Charge transfer with three strictly correlated electrons on 7 sites of a simple cubic lattice

A finite lattice model has three electrons, at most one per site. The sites are A (0,0,0), B (0,0,1), C (1,0,1), D (0,1,1), E (1,1,1), F (1,2,1), G (0,0,2). The Coulomb pair energy 60/r is rounded to w = 60, 42, 35, 30, 27, 24 at squared distances r² = 1, 2, 3, 4, 5, 6. For 0 ≤ x ≤ 0.95 the mean occupations are ρ = A 0.25, B 0.05 + x, C x, D 1 − x, E 0.45, F 1 − x, G 0.25. A plan is a mixture of configurations (lists of occupied sites) with these means, and V(x) is the least mean repulsion of any plan.

The pair energies are
   B  C  D  E  F  G
A 60 42 42 35 24 30
B    60 60 42 27 60
C       42 60 30 42
D          60 42 42
E             60 35
F                24

Lower bounds. For a potential u on the sites, let c be the least of repulsion minus summed u over the 35 configurations. Averaging over a plan gives V(x) ≥ c + Σ u_i ρ_i(x), a line of slope u_B + u_C − u_D − u_F. Each u below is optimal at the stated x, and a configuration that attains c is in brackets.
1. At x = 0, u = (0, 21, 6, 54, 54, 25, 0) has c = 137 − 108 = 29 (ADE) and Σuρ = 104.35 − 52x, so V ≥ 133.35 − 52x.
2. At x = 0.95, u = (45, 93, 70, 45, 45, 0, 45) has c = 162 − 208 = −46 (ABC) and Σuρ = 92.4 + 118x, so V ≥ 46.4 + 118x.
3. Lines 1 and 2 cross at x ≈ 0.51, where u = (12, 44.5, 29.5, 41.5, 33, 0, 12) has c = 126 − 83 = 43 (ACD) and Σuρ = 64.575 + 32.5x, so V ≥ 107.575 + 32.5x.
4. Lines 1 and 3 cross at x ≈ 0.31, where u = (0, 21, 6, 37, 37, 8, 0) has c = 137 − 74 = 63 (ADE) and Σuρ = 62.7 − 18x, so V ≥ 125.7 − 18x.
5. Lines 2 and 3 cross at x ≈ 0.72, where u = (20, 57, 45, 45, 45, 0, 20) has c = 137 − 122 = 15 (ABE) and Σuρ = 78.1 + 57x, so V ≥ 93.1 + 57x.
6. Lines 3 and 4 cross at x ≈ 0.36, where u = (3.5, 36, 21, 33, 33, 0, 3.5) has c = 100 − 40 = 60 (AEG) and Σuρ = 51.4 + 24x, so V ≥ 111.4 + 24x.
7. Lines 3 and 5 cross at x ≈ 0.59, where u = (12, 44.5, 41.5, 41.5, 45, 0, 12) has c = 126 − 95 = 31 (ACD) and Σuρ = 69.975 + 44.5x, so V ≥ 100.975 + 44.5x.
8. Lines 2 and 5 cross at x ≈ 0.77, where u = (34, 71, 59, 45, 45, 0, 34) has c = 137 − 150 = −13 (ABE) and Σuρ = 85.8 + 85x, so V ≥ 72.8 + 85x.
9. Lines 4 and 6 cross at x ≈ 0.34, where u = (0, 25, 10, 37, 37, 4, 0) has c = 137 − 74 = 63 (ADE) and Σuρ = 58.9 − 6x, so V ≥ 121.9 − 6x.
10. Lines 5 and 7 cross at x = 0.63, where u = (19, 55, 45, 45, 45, 0, 19) has c = 126 − 109 = 17 (ACD) and Σuρ = 77.5 + 55x, so V ≥ 94.5 + 55x.

Upper bounds. At both ends, and wherever the highest line changes, a plan attains it:
x = 0: 0.45 DEF + 0.25 ADF + 0.25 DFG + 0.05 BDF costs 0.45·162 + 0.25·108 + 0.25·108 + 0.05·129 = 133.35.
Lines 1 and 4, x = 7.65/34 = 0.225: 0.25 DFG + 0.225 ADE + 0.225 BEF + 0.225 CDF + 0.05 BDF + 0.025 ADF costs 0.25·108 + 0.225·137 + 0.225·129 + 0.225·114 + 0.05·129 + 0.025·108 = 121.65.
Lines 4 and 9, x = 3.8/12 = 19/60: 19/60 CDF + 7/30 BDF + 11/60 AEG + 2/15 BEF + 1/15 ADE + 1/15 DEG costs (19/60)·114 + (7/30)·129 + (11/60)·100 + (2/15)·129 + (1/15)·137 + (1/15)·137 = 120.
Lines 9 and 6, x = 10.5/30 = 0.35: 0.35 CDF + 0.25 AEG + 0.2 BDF + 0.1 BDE + 0.1 BEF costs 0.35·114 + 0.25·100 + 0.2·129 + 0.1·162 + 0.1·129 = 119.8.
Lines 6 and 3, x = 3.825/8.5 = 0.45: 0.25 AEG + 0.25 CDF + 0.2 BCF + 0.2 BDE + 0.1 BDF costs 0.25·100 + 0.25·114 + 0.2·117 + 0.2·162 + 0.1·129 = 122.2.
Lines 3 and 7, x = 6.6/12 = 0.55: 0.35 BCF + 0.25 BDE + 0.2 AEG + 0.1 CDF + 0.05 ACD + 0.05 CDG costs 0.35·117 + 0.25·162 + 0.2·100 + 0.1·114 + 0.05·126 + 0.05·126 = 125.45.
Lines 7 and 10, x = 6.475/10.5 = 37/60: 23/60 BCF + 13/60 BDE + 1/6 AEG + 1/12 ACD + 1/12 CDG + 1/15 BCE costs (23/60)·117 + (13/60)·162 + (1/6)·100 + (1/12)·126 + (1/12)·126 + (1/15)·162 = 1541/12.
Lines 10 and 5, x = 1.4/2 = 0.7: 0.3 BCF + 0.25 AEG + 0.25 BCD + 0.15 BCE + 0.05 BDE costs 0.3·117 + 0.25·100 + 0.25·162 + 0.15·162 + 0.05·162 = 133.
Lines 5 and 8, x = 20.3/28 = 0.725: 0.275 BCD + 0.275 BCF + 0.225 AEG + 0.175 BCE + 0.025 ABE + 0.025 BEG costs 0.275·162 + 0.275·117 + 0.225·100 + 0.175·162 + 0.025·137 + 0.025·137 = 134.425.
Lines 8 and 2, x = 26.4/33 = 0.8: 0.25 BCE + 0.2 BCD + 0.2 BCF + 0.15 ACG + 0.1 ABE + 0.1 BEG costs 0.25·162 + 0.2·162 + 0.2·117 + 0.15·114 + 0.1·137 + 0.1·137 = 140.8.
x = 0.95: 0.4 BCE + 0.25 ABC + 0.2 BCG + 0.05 BCD + 0.05 BCF + 0.05 BEG costs 0.4·162 + 0.25·162 + 0.2·162 + 0.05·162 + 0.05·117 + 0.05·137 = 158.5.
Mixing neighbouring plans attains it in between, so V is exact throughout. Its greatest sag below its end-to-end chord is 23.06, and relative to that the largest gap was 76% with 2 lines, 13% with 3 or 4, 4.9% with 5 to 7, 1.2% with 8 and 0.61% with 9.

At a kink two potentials are optimal, so their difference stops a combination of counts n from fluctuating:
x | slope | in every optimal plan
0.225 | −52 → −18 | n(DEF) = 2
19/60 | −18 → −6 | n(BC) − n(F) = 0
0.35 | −6 → 24 | 2n(BC) + n(AG) = 2
0.45 | 24 → 32.5 | n(EF) = 1
0.55 | 32.5 → 44.5 | n(CE) = 1
37/60 | 44.5 → 55 | 3n(B) + 2n(AG) + n(CD) = 4
0.7 | 55 → 57 | 2n(B) + n(AG) = 2
0.725 | 57 → 85 | n(DEF) = 1
0.8 | 85 → 118 | 2n(B) + n(ACG) = 3
For any bias b between −52 and −18, V(x) − bx is least at x = 0.225.